Ground state of 8 logarithmic charges on the interval (0, 1) beside 2 fixed charges

8 classical unit charges move on the interval (0, 1), with the pair energy −ln|x − x′|. Each also has the energy U(x) = −ln|x| − 3 ln|x − 1|, from a charge 1 fixed at 0 and a charge 3 fixed at 1. Find the lowest energy E₀, and how close small clusters come to it from below.

Bounds are rounded outwards (lower ones down, upper ones up). Gaps come from the printed bounds.

With the order fixed, every term is convex, so the energy lies above its tangent plane and a stationary point is that sector's minimum. Following Stieltjes, let y = Π(x − x_i). The force on x_i from the other mobile charges is y″/(2y′), and must equal U′ = −1/x − 3/(x − 1). So (x² − x)y″ + (8x − 2)y′ vanishes at all 8 zeros of y, and is a multiple of y. The leading power fixes the factor as 120.

The operator acts as x ↦ 8x − 2, x² ↦ 18x² − 6x, x³ ↦ 30x³ − 12x², x⁴ ↦ 44x⁴ − 20x³, x⁵ ↦ 60x⁵ − 30x⁴, x⁶ ↦ 78x⁶ − 42x⁵, x⁷ ↦ 98x⁷ − 56x⁶, x⁸ ↦ 120x⁸ − 72x⁷. Matching powers from the top, each coefficient is the one before times −36/11, −4/3, −7/10, −15/38, −2/9, −2/17, −3/56, −1/60, so y is proportional to the shifted Jacobi polynomial 35530x⁸ − 116280x⁷ + 155040x⁶ − 108528x⁵ + 42840x⁴ − 9520x³ + 1120x² − 60x + 1, with zeros at 0.029, 0.095, 0.192, 0.315, 0.453, 0.596, 0.735, 0.859.

The energy needs only symmetric functions. The discriminant Π(x_i − x_j)² is 2⁸·5⁻⁷·11⁻⁹·13⁷·17⁻⁹·19⁻¹¹, while |y(0)| = 2⁻¹·5⁻¹·11⁻¹·17⁻¹·19⁻¹ and |y(1)| = 2⁻¹·5⁻¹·13·17⁻¹·19⁻¹. So
E₀ = 7.5 ln 5 + 5.5 ln 11 − 6.5 ln 13 + 8.5 ln 17 + 9.5 ln 19,
which lies between 60.641521 and 60.641522.

Cluster bounds, for comparison. Averaging over all subsets of m charges, E is 56/(m(m − 1)) times the mean energy of a subset in the weaker field tU, with t = (m − 1)/7. The same equation gives a subset's minimum. The last column is the gap per pair, relative to the unit coupling.
m | t | polynomial | best positions | minimum | factor | lower bound | gap
2 | 1/7 | 55x² − 45x + 3 | 0.073, 0.745 | 1.431574 | 28 | 40.084 | 73%
3 | 2/7 | 4070x³ − 4995x² + 1485x − 66 | 0.054, 0.381, 0.793 | 5.29162 | 28/3 | 49.388 | 40%
4 | 3/7 | 649x⁴ − 1062x³ + 540x² − 90x + 3 | 0.044, 0.241, 0.533, 0.818 | 11.51849 | 14/3 | 53.752 | 25%
5 | 4/7 | 490842x⁵ − 1003995x⁴ + 718910x³ − 213730x² + 23925x − 638 | 0.038, 0.174, 0.382, 0.618, 0.834 | 20.14711 | 14/5 | 56.411 | 15%
6 | 5/7 | … | 0.034, 0.136, 0.291, 0.478, 0.671, 0.845 | 31.20064 | 28/15 | 58.241 | 8.6%
7 | 6/7 | … | 0.031, 0.111, 0.232, 0.382, 0.546, 0.708, 0.853 | 44.69495 | 4/3 | 59.593 | 3.7%